Ground-state bootstrap of a triangle of quartic oscillators

On the whole of ℝ³, with ħ = 1, H = ½(p_x² + p_y² + p_z²) + V and
  V = 0.25(x⁴ + y⁴ + z⁴) + [(x − y)² + (x − z)² + (y − z)²].
Bound the ground energy E₀ on both sides.

Bounds, including derived ones, are rounded outwards (lower ones down, upper ones up). Widths, growth factors and percentages come from the printed numbers, and keep two significant digits.

Expanded, V = 0.25x⁴ + 0.25y⁴ + 0.25z⁴ + 2x² − 2xy − 2xz + 2y² − 2yz + 2z². The ground state is invariant under (x, y, z) → (−x, −y, −z), (y, z) → (z, y) and (x, y) → (y, x). The partial derivatives of V are
  V_x = x³ + 4x − 2y − 2z
  V_y = y³ − 2x + 4y − 2z
  V_z = z³ − 2x − 2y + 4z
Stationarity, ⟨[H, O]⟩ = 0, gives
  O = xp_x: ⟨p_x²⟩ = ⟨x⁴⟩ + 4⟨x²⟩ − 2⟨xy⟩ − 2⟨xz⟩
So E₀ = ⟨ε⟩, with ε = 0.75x⁴ + 0.75y⁴ + 0.75z⁴ + 4x² − 4xy − 4xz + 4y² − 4yz + 4z².

Every state has ⟨O†O⟩ ≥ 0, and the ground state also has ⟨O†[H, O]⟩ ≥ 0, as O cannot lower its energy. For O = ∂_x + W, with a polynomial W, these are ⟨P⟩ ≥ 0 and ⟨N⟩ ≥ 0, where
  P = xV_x + W² − W_x, N = ½V_xx − 2WV_x + 0.5|∇W|², and likewise in the other variables.

From below:
  O = ∂_x + 1.9x − 0.63y − 0.63z: P₁ = x⁴ + 7.61x² − 4.394xy − 4.394xz + 0.3969y² + 0.7938yz + 0.3969z² − 1.9
  O = ∂_y − 0.63x + 1.9y − 0.63z: P₂ = y⁴ + 0.3969x² − 4.394xy + 0.7938xz + 7.61y² − 4.394yz + 0.3969z² − 1.9
  O = ∂_z − 0.63x − 0.63y + 1.9z: P₃ = z⁴ + 0.3969x² + 0.7938xy − 4.394xz + 0.3969y² − 4.394yz + 7.61z² − 1.9
  ε − 0.5P₁ − 0.5P₂ − 0.5P₃ = 0.25x⁴ + 0.25y⁴ + 0.25z⁴ − 0.2019x² − 0.0029xy − 0.0029xz − 0.2019y² − 0.0029yz − 0.2019z² + 2.85
This equals 2.72 + vᵀGv, where the positive pivots of G's Gaussian elimination show that it is a sum of squares:
  v = (z², yz, y², xz, xy, x², 1), G = [0.25, 0, −0.003, 0, 0.002, −0.003, −0.10095; 0, 0.006, 0, −0.002, −0.0016, 0.002, −0.00145; −0.003, 0, 0.25, 0.0016, 0, −0.003, −0.10095; 0, −0.002, 0.0016, 0.006, −0.002, 0, −0.00145; 0.002, −0.0016, 0, −0.002, 0.006, 0, −0.00145; −0.003, 0.002, −0.003, 0, 0, 0.25, −0.10095; −0.10095, −0.00145, −0.10095, −0.00145, −0.00145, −0.10095, 0.13], pivots ≈ 0.25, 0.0060, 0.25, 0.0053, 0.0044, 0.25, 0.0041
Hence E₀ ≥ 2.72.

From above:
  O = ∂_x + 2.5x: N₄ = −5x⁴ − 18.5x² + 10xy + 10xz + 5.125
  O = ∂_y + 2.5y: N₅ = −5y⁴ + 10xy − 18.5y² + 10yz + 5.125
  O = ∂_z + 2.5z: N₆ = −5z⁴ + 10xz + 10yz − 18.5z² + 5.125
  −ε − 0.2N₄ − 0.2N₅ − 0.2N₆ = 0.25x⁴ + 0.25y⁴ + 0.25z⁴ − 0.3x² − 0.3y² − 0.3z² − 3.075
This equals −3.36 + vᵀGv:
  v = (z², y², x², 1), G = [0.25, 0, 0, −0.15; 0, 0.25, 0, −0.15; 0, 0, 0.25, −0.15; −0.15, −0.15, −0.15, 0.285], pivots ≈ 0.25, 0.25, 0.25, 0.015
Hence E₀ ≤ 3.36.

Give weight 1 to x, y and z and weight 2 to each momentum. Both conditions, for all O up to a total weight, and stationarity, for products of two such O, form a semidefinite program in the moments. Its least and greatest ⟨H⟩ bound E₀, and its duals are checked exactly. The width between the bounds is relative to the zero-point energy, E₀ − min V ≈ 2.89.

constraints | free moments | lower | upper | width | seconds
⟨V⟩ with position moments only | 6 | 0 | none | — | 0.04
weight 2, without ⟨O†[H, O]⟩ ≥ 0 | 6 | 2.72 | none | — | 0.04
weight 2 (13 operators) | 6 | 2.72 | 3.18 | 0.16 | 0.07
weight 3 (32 operators) | 15 | 2.89262 | 2.9017 | 0.0031 | 0.1
weight 4 (71 operators) | 29 | 2.8931305 | 2.893161 | 1.1×10⁻⁵ | 0.6
weight 5 (140 operators) | 54 | 2.89313299 | 2.89313303 | 1.4×10⁻⁸ | 4

Trial states give E₀ ≤ 3.13 (Hartree product) and E₀ ≤ 2.89313300 (24 oscillator states a variable). The bootstrap's upper bound passes the first at weight 3.

With constraints left out at weight 3, each bound's distance from the opposite end of the best interval, [2.89313299, 2.89313300], grows by the factor in brackets:

restriction | lower | upper
momenta appear in no product | 2.8910 (×4.2) | 3.02 (×15)
no O above weight 2 mixes variables | 2.8886 (×8.8) | 2.913 (×2.3)
⟨O†O⟩ only without momenta | 1.69 (×2300) | 3.04 (×17)
⟨O†[H, O]⟩ ≥ 0 only to weight 2, stationarity kept | 2.72 (×340) | 3.18 (×33)
⟨O†O⟩ only to weight 2 | 2.72 (×340) | 3.18 (×33)

The same constraints bound other means. The further columns are uncertified.

mean of | certified at weight 3 | a loose optimum at weight 2, without ⟨O†[H, O]⟩ ≥ 0 | Hartree product state
x² | [0.3019, 0.3086] | 0.40 | 0.23
xy | [0.1116, 0.1181] | 0.20 | 0 within 10⁻⁴
x⁴ | [0.2684, 0.2749] | 0.16 | 0.16
p_x² | [1.0313, 1.0358] | 0.95 | 1.08

The covariance of x and y is in [0.1116, 0.1181], so they are correlated. The variance of x is at least 0.301, so the dipole sum rule makes its polarizability at least 4 × 0.301² ≥ 0.362. A Gaussian with variances 0.23, 0.23 and 0.23 gives E₀ ≤ 3.130, above the best upper bound by 8.2% of the zero-point energy.